First stop band for sound in a laminate of two layers

Longitudinal waves cross an infinite laminate of period 1, obeying −(p u′)′ = λ w u with λ = (2πν)². Its layers have thicknesses d = 0.2 and 0.8, moduli p = 4 and 5, and densities w = 12 and 5. Bound the frequencies ν₁ and ν₂ at the edges of the first gap.

Bounds are rounded outwards (lower ones down, upper ones up). Percentages come from the printed numbers, and those after “at least” are rounded down.

The edges are the two lowest antiperiodic eigenvalues λⱼ = 1/xⱼ, and by Hadamard's theorem the period's transfer matrix has (2 + tr T)/4 = Π(1 − λxⱼ). A layer with r = d/p, m = wd and φ² = λrm multiplies (u, pu′) by [[cos φ, r sin φ/φ], [−λm sin φ/φ, cos φ]]. The running product T is a power series with exact rational coefficients, shown here cut short and rounded:

through layer | r | m | T₁₁ | T₁₂ | T₂₁ | T₂₂
1 | 0.05 | 2.4 | 1 − 0.06λ + 0.0006λ² | 0.05 − 0.001λ | −2.4λ + 0.048λ² | 1 − 0.06λ + 0.0006λ²
2 | 0.16 | 4 | 1 − 0.764λ + 0.085507λ² | 0.21 − 0.043667λ | −6.4λ + 1.4827λ² | 1 − 0.58λ + 0.0622λ²

The full, unrounded product has
(2 + tr T)/4 ≈ 1 − 0.336 λ + 0.0369267 λ² − 0.00161858 λ³ + 3.79894×10⁻⁵ λ⁴ − 5.54761×10⁻⁷ λ⁵ + …

The xⱼ are the Green's operator's eigenvalues, all positive, and Newton's identities give its traces sₙ = Σ xⱼⁿ:
s₁ = Σr Σm/4 = 0.21×6.4/4 = 0.336
s₂ ≈ 0.336 s₁ − 0.0369267 × 2 ≈ 0.0390426
s₃ ≈ 0.336 s₂ − 0.0369267 s₁ + 0.00161858 × 3 ≈ 0.00556668
s₄ ≈ 0.336 s₃ − 0.0369267 s₂ + 0.00161858 s₁ − 3.79894×10⁻⁵ × 4 ≈ 0.000820575
s₅ ≈ 0.336 s₄ − 0.0369267 s₃ + 0.00161858 s₂ − 3.79894×10⁻⁵ s₁ + 5.54761×10⁻⁷ × 5 ≈ 0.000123357

Since x₁ ≤ s₁, ν₁ ≥ 0.274 (Lyapunov, Krein). The ratio sₙ/sₙ₋₁ bounds x₁ from below, being a weighted mean of the xⱼ. Likewise the roots of (s₃ − xs₂)(s₅ − xs₄) = (s₄ − xs₃)² are Ritz values, and bound x₁ and x₂ from below. From these s₂ to s₅, x² − 0.23660x + 0.012717 ≈ 0, so x₁ ≥ 0.15404 and x₂ ≥ 0.0825. Each leaves less of s₅ for the other: x₁⁵ + x₂⁵ ≤ s₅, with x₂ ≤ x₁, gives x₁ ≤ 0.16425 and x₂ ≤ 0.130. The exact traces confirm all four. Without rounding, in terms of ν = 1/(2π√x), and ending at other traces, against a true gap of about 0.07320 (uncertified, from the roots of 2 + tr T):

last trace | ν₁ | ν₂ | share of the gap proved
1 | ≥ 0.274 | ≥ 0.388 | none
2 | [0.358, 0.467] | ≥ 0.425 | none
3 | [0.378, 0.422] | ≥ 0.427 | 6.83%
4 | [0.386, 0.414] | [0.432, 1.113] | 24.6%
5 | [0.392, 0.406] | [0.442, 0.554] | 49.2%
6 | [0.3972, 0.3995] | [0.461, 0.481] | 84.0%
7 | [0.39808, 0.39831] | [0.4698, 0.4726] | 97.7%
8 | [0.398166, 0.398188] | [0.47116, 0.47153] | 99.7%
9 | [0.3981745, 0.3981765] | [0.471345, 0.471392] | 99.96%

Nine traces take 13 ms and forbid 0.3981765 < ν < 0.471345, a band 17% as wide as its central frequency. By their upper bounds, the two edges supply at least 47% and 33% of s₁, and 73% and 26% of s₃. The travel time is Σ√(rm) ≈ 0.346 + 0.800, so Bragg's condition gives ν ≈ 0.436, inside the gap.